Three electrons in a double well, in one dimension

Three electrons (ħ = m = 1) move in the continuum on the whole line, in the potential v(x) = −7/cosh²(x + 1) − 6.5/cosh²(x − 1). They have the softened Coulomb repulsion w(r) = 2/√(r² + 0.25). E is the lowest doublet, and E′ the lowest quartet.

Bounds, including those on v, orbital energies and Onsager's cost, are rounded outwards (lower ones down, upper ones up). Gaps and the percentage recovered come from the printed numbers.

Cutting the line at ±6 with Neumann conditions can only lower E, and v ≥ −0.002 outside. With one, two or three electrons out there, their repulsion dropped and the rest bounded as below, the energy is at least −10.693 − 0.002 = −10.695, −6.250 − 2 × 0.002 = −6.254 or −3 × 0.002 = −0.006. So a lower bound for |x| < 6 holds on the whole line, up to −10.695.

Inside the cuts, orbitals 1 to 5 have energies of at least −6.250, −5.523, −3.712, −2.264, −0.952. Dropping w gives E ≥ −2 × 6.250 − 5.523 = −18.023.

Onsager: w is positive definite, so the three electrons with countercharges 1.3 and 1.2 at −1 and 1 have energy ≥ 0, self-terms included. In place of their repulsion, v gains 1.3w(|x + 1|) + 1.2w(|x − 1|), at a cost of ½(3 + 1.3² + 1.2²)w(0) + 1.56w(2) ≤ 13.774. The new levels inside the cuts give E ≥ −2 × 1.001 − 0.244 − 13.774 = −16.020, recovering 38% of w's effect (about 5.23).

A preliminary trial state gives E ≤ −12.79. Bazley's inequality w ≥ P[P(w + c)⁻¹P]⁻¹P − c holds for any projection P and shift c > 0. If P keeps the orbital products with energy under the cutoff −12.79 + 3c, all others stay at or above −12.79, and a finite matrix gives the bound. Projected singly, the pairs in the orbitals (1,1,2), even or odd under exchange, would trade means for harmonic means:
pair | number | ⟨w⟩ | 1/⟨1/(w + 0.5)⟩ − 0.5
(1,1) even | 1 | 2.402 | 2.021
(1,2) odd | 1.5 | 1.922 − 0.632 ≈ 1.290 | 1.178
(1,2) even | 0.5 | 1.922 + 0.632 ≈ 2.554 | 2.152
First order is about −18.023 + 2.402 + 1.5 × 1.290 + 0.5 × 2.554 ≈ −12.409. The cutoff −11.29 keeps 31 doublets and gives −12.837. The best trial state's main configurations in the first eight orbitals have these uncertified weights.
orbitals | energy | in that matrix's lowest state | in the best trial state
(1,1,2) | −2 × 6.250 − 5.523 = −18.023 | 0.8953 | 0.8870
(1,2,3) | −6.250 − 5.523 − 3.712 = −15.485 | 0.0534 | 0.0535
(1,1,4) | −2 × 6.250 − 2.264 = −14.764 | 0.0225 | 0.0246
(1,1,3) | −2 × 6.250 − 3.712 = −16.212 | 0.0165 | 0.0161
(2,3,3) | −5.523 − 2 × 3.712 = −12.947 | 0.0037 | 0.0049
(1,2,5) | −6.250 − 5.523 − 0.952 = −12.725 | 0.0027 | 0.0039
(1,2,4) | −6.250 − 5.523 − 2.264 = −14.037 | 0.0020 | 0.0024
all others | – | 0.0039 | 0.0076

Rayleigh–Ritz with walls at ±6 gives upper bounds, and gaps are relative to w's effect, 5.23.
c | cutoff | Neumann states | lower | upper | gap | time
0.5 | −11.29 | 31 | −12.837 | −12.774 | 1.2% | 60 ms
1.5 | −8.29 | 90 | −12.811 | −12.791 | 0.38% | 70 ms
3 | −3.79 | 301 | −12.8018 | −12.7964 | 0.10% | 0.13 s
5 | 2.21 | 893 | −12.7992 | −12.7975 | 0.033% | 0.65 s
At the fixed cutoff −3.79, c = 0.15 gives −12.8095, c = 1.5 gives −12.8041, c = 3 gives −12.8018 and c = 3.3 gives only the omitted states' −3.79 − 3 × 3.3 = −13.69. Altogether −12.7992 ≤ E ≤ −12.7975.

The same method encloses the other state.
state | bound without w (inside the cuts) | main orbitals and weight | lower | upper | minus E
lowest quartet | −15.485 | (1,2,3), 94% | −11.29396 | −11.29334 | [1.50354, 1.50586]

Other repulsions give:
w | E | E′ − E
0.2/√(r² + 0.25) | [−17.46525, −17.46514] | [2.41847, 2.41862]
0.5/√(r² + 0.25) | [−16.64595, −16.64552] | [2.24748, 2.24804]
1/√(r² + 0.25) | [−15.3198, −15.3187] | [1.98038, 1.98246]
3/√(r² + 0.25) | [−10.4441, −10.4402] | [0.4402, 1.0941]